Bosons with attraction between neighbours on the two-leg ladder at filling 1

Each site of the infinite two-leg ladder holds any number of bosons, n = b†b. A site has 2 leg bonds and 1 rung bond.
H = −Σ_leg K_ij − Σ_rung K_ij − Σ_leg n_i n_j − Σ_rung n_i n_j + Σ u_i, with K_ij = b_i†b_j + h.c. and u = 5n(n − 1).
Bound e, the lowest energy per site at mean density ⟨n⟩ = 1.

Bounds and percentage ranges are rounded outwards (lower ends down, upper ends up). Gaps and other percentages come from the printed numbers.

Anderson's bound writes H as a sum of overlapping cluster Hamiltonians h, each at least its lowest level. Single bonds need no chemical potential here. Each h conserves N = Σ n, so small N can be diagonalized (levels at or near the minimum are rounded down, to certified floors). For the tail of large N, h is bounded by a sum of one-site floors, since ±K_ij ≤ n_i + n_j, and 2n_i n_j ≤ n_i² + n_j².
A leg bond has h = −K₁₂ − n₁n₂ + (1/3)(u₁ + u₂). On |1, 1⟩, |2, 0⟩ (symmetrized) it is [−1, −2; −2, 10/3]. For N = 0…3 the lowest levels are 0, −1, −1.782, −0.941. For whole n the floor is (7/6)n² − (8/3)n ≥ n − 8/3 on each end, so h ≥ N − 16/3, which is at least −1.3334 from N = 4 on.
A rung bond has the same h as a leg bond.
So e ≥ −1.782 + 1/2 × (−1.782) ≥ −2.673.

For the star of bonds around a site, let h be 0.66u − 0.73n at the centre, plus the mean of 0.23u + 0.84n − K − n n_centre over its 2 leg neighbours, plus 0.11u + 0.42n − 0.5K − 0.5n n_centre for its rung neighbour. For N = 0…8 the lowest levels are 0, −1.195, −1.586, −1.791, −1.802, −1.357, −0.665, 0.26, 1.466. For whole n the floor is 2.55n² − 5.53n ≥ n − 3.98 on the centre, 0.325n² − 0.655n ≥ n − 2.04 on each of 2 tips and 0.3n² − 0.63n ≥ n − 2.19 on one tip, so h ≥ N − 10.25, which is at least −1.25 from N = 9 on. The stars add up to H with u replaced by u + 0.53n, so e ≥ −0.53 − 1.802 ≥ −2.332.

Trial states bound e from above. The best Gutzwiller product of one-site states that was found has probabilities P(0), P(1), … ≈ 0.125, 0.754, 0.118, 0.003, <0.001, … with |⟨b⟩| = 0.76. From its unrounded amplitudes, on-site energy 1.274, neighbours' interaction −1.5 and hopping −1.741 give e ≤ −1.967. Products of clusters of 2 sites, holding all the rung bonds, give −1.999. Matrix-product states of bond dimension 2, 4, 8 and 12 give −2.057, −2.111, −2.144 and −2.149.

In the table, a cluster's bonds first have equal weights within a class, each with its share of its ends. Then each u, n, K_ij and n_i n_j gets its own weight. The chemical potential is optimized for every entry. Sectors up to the listed N are certified one by one, on symmetric states, which hold the lowest level by Perron–Frobenius. A double star is a bond and every bond that touches it. 'With all neighbours' adds every adjacent site, and all bonds among them. A ball of radius 2 has the sites within two steps of one, and their bonds. An asterisk means that the tail's floor is reached, so a higher N could do better. Gaps from the reweighted bounds to −2.149 are relative to T = 1.52, the size of the hopping energy in the matrix-product state.
clusters | sites | N ≤ | states in the largest sector | e ≥ (equal) | e ≥ (reweighted) | gap | seconds
bonds | 2, 2 | 24 | 13 | −2.673 | −2.673 | 34% | 0.2
stars | 4 | 8 | 95 | −2.359 | −2.332 | 12% | 0.2
4-rings | 4 | 8 | 45 | −2.387 | −2.387 | 16% | 0.09
double stars | 6, 6 | 12 | 3108 | −2.294 | −2.248 | 6.5% | 2
two 4-rings on one bond | 6 | 12 | 1596 | −2.273 | −2.248 | 6.5% | 0.7
bonds with all neighbours | 6, 6 | 12 | 3108 | −2.277 | −2.246 | 6.4% | 2
balls of radius 2 | 8 | 15 | 85602 | −2.236* | −2.208* | 3.9% | 33
4-rings with all neighbours | 8 | 19 | 164450 | −2.234 | −2.202 | 3.5% | 82

Once averaged over the lattice's symmetries, a state has the same ⟨n⟩, ⟨u⟩ and ⟨K⟩ throughout each class, and reweighting exploits that. The optimum of the equally weighted 4-rings with all neighbours has these uncertified averages:
part | averages | its best share of the class's u or K
α: 4 sites of degree 3 | ⟨n⟩ = 1.00, ⟨u⟩ = 0.859 | 0.89
β: 4 sites of degree 2 | ⟨n⟩ = 1.00, ⟨u⟩ = 0.767 | 0.11
2 leg bonds α–α | ⟨K⟩ = 1.05 | 0.51
2 rung bonds α–α | ⟨K⟩ = 1.02 | 0.98
4 leg bonds α–β | ⟨K⟩ = 1.12 | 0.49
2 rung bonds β–β | ⟨K⟩ = 1.11 | 0.02
After reweighting, ⟨u⟩ = 0.884 on sites, ⟨K⟩ = 1.10 on leg bonds and ⟨K⟩ = 1.10 on rung bonds. Leaving the weights of n, of u or of the bonds unoptimized gives −2.202, −2.228 or −2.232. With all weights free, also making equivalent sites agree on every P(n) up to n = 4 adds nothing visible. At the reweighted optimum (−2.202) the 8-site cluster has N = 8, and P(n) ≈ 0.087, 0.827, 0.085, 0.001, <0.001, … on a site of degree 3, against 0.080, 0.841, 0.078, 0.001, <0.001, … in the matrix-product state. Thus −2.202 ≤ e ≤ −2.149, and the Gutzwiller bound is too high by 11% to 16% of T.

With the hopping scaled by s, using reweighted bonds with all neighbours:
s | e ≥ | Gutzwiller e ≤ | its largest |⟨b⟩|
1/4 | −1.536 | −1.500 | 0
1/2 | −1.656 | −1.500 | 0
3/4 | −1.886 | −1.606 | 0.59
5/4 | −2.718 | −2.449 | 0.83
3/2 | −3.266 (limited by the tail) | −2.999 | 0.87
2 | −4.488 | −4.209 | 0.92
As e is concave in s, the true hopping energy at s = 1 is at least (−3.266 + 2.149)/0.5 = −2.234 and at most (−2.149 + 1.886)/0.25 = −1.052.